Consistent marginals for a spin-(½, ½, 1, 2) Heisenberg strip with four sites, one triangle and one pendant spin per cell

Each cell n ∈ ℤ has spins aₙ, bₙ, cₙ and dₙ of lengths ½, ½, 1 and 2 (ħ = 1), and

H = Σₙ [aₙ·bₙ + aₙ·dₙ + dₙ·aₙ₊₁ + bₙ·cₙ + dₙ·dₙ₊₁].

Bound the ground-state energy per cell, e, by requiring a cluster's density matrix to look translation invariant.

Gaps and percentages come from the printed, rounded numbers. A tiny safety margin can put a bound just below a level that is a round number.

On the consecutive sites d₁, a₂, b₂, c₂, d₂, a₃ (written d₁…a₃), sharing each term equally among its copies gives

K = a₂·b₂ + a₂·d₂ + (1/2) (d₁·a₂ + d₂·a₃) + b₂·c₂ + d₁·d₂,

whose translates add up to H. The lowest sectors of K begin at −7.874 for total spin ½ (14 multiplets), −8.0415 for 3/2 (22) and −6.478 for 5/2 (23). So e ≥ −8.042 (bounds are verified and rounded outwards). Averaged over translations, the true state has the same reduced density matrix (marginal) on d₁a₂ and d₂a₃, and minimizing ⟨K⟩ under that condition raises the bound to −7.25. To see what matters, each row below requires one more operator to have the same mean on all its copies in the cluster. Each was picked for its gain and simplicity, from up to 13 tried at that step.

operator | copies' means in the previous optimal density matrix | e ≥ | part of the full gain so far
dₙ·aₙ₊₁ | 0.94, −1.11 | −7.25 | 100%

The multipliers of these conditions add terms that cancel between translates. Rounded, they give the certificate

K′ = a₂·b₂ + a₂·d₂ + d₁·a₂ + b₂·c₂ + d₁·d₂.

The cluster also holds a₃, which this operator leaves free but the sectors count. The lowest sectors of K′ begin at −7.25000 for total spin ½, −7.25000 for 3/2 and −6.031 for 5/2. So e ≥ −7.25001. The last row's −7.25 was confirmed in exact arithmetic, in a separate certificate.

Matrix-product states of bond dimension χ give e ≤ −5.499 (χ = 2), −6.050 (χ = 4), −6.160 (χ = 8), −6.193 (χ = 16) and −6.198 (χ = 32). The best product state found has −4.875, so the correlation energy is about 1.323. The table's three lower bounds impose no condition, equal means for the terms of H, and equal marginals. The gap from the third to −6.198 is given relative to the correlation energy.

best cluster tried of each length | states | no condition | terms of H | marginals | gap | time
d₁…d₂ | 300 | −7.25 | −7.25 | −7.25 | 80% | 0.6 s
d₁…a₃ | 600 | −8.042 | −7.25 | −7.25 | 80% | 0.4 s
d₁…b₃ | 1200 | −8.181 | −7.25001 | −7.25001 | 80% | 0.4 s
a₁…d₂ | 3600 | −8.038 | −7.25001 | −7.25001 | 80% | 1 s
a₁…a₃ | 7200 | −8.199 | −7.25001 | −7.25001 | 80% | 3 s

Hence −7.25 ≤ e ≤ −6.198. The lower bound comes from the marginals on d₁…d₂, by a separate certificate that is not printed. On a₁…a₃, operators outside H add nothing to the digits of −7.25001.

uncertified mean | optimum on 6 spins | on 9 | trial state
aₙ·bₙ | −0.417 | −0.417 | −0.351
aₙ·dₙ | 0.000 | 0.000 | 0.650
dₙ·aₙ₊₁ | 0.000 | 0.000 | −1.108
bₙ·cₙ | −0.833 | −0.833 | −0.868
dₙ·dₙ₊₁ | −6.000 | −6.000 | −4.522

The optimum has entropy 2.45 bits on d₁…a₃ but 3.32 on d₁a₂, a drop that no translation-invariant state can have. On a₁…a₃ the drop is 0.92 bits.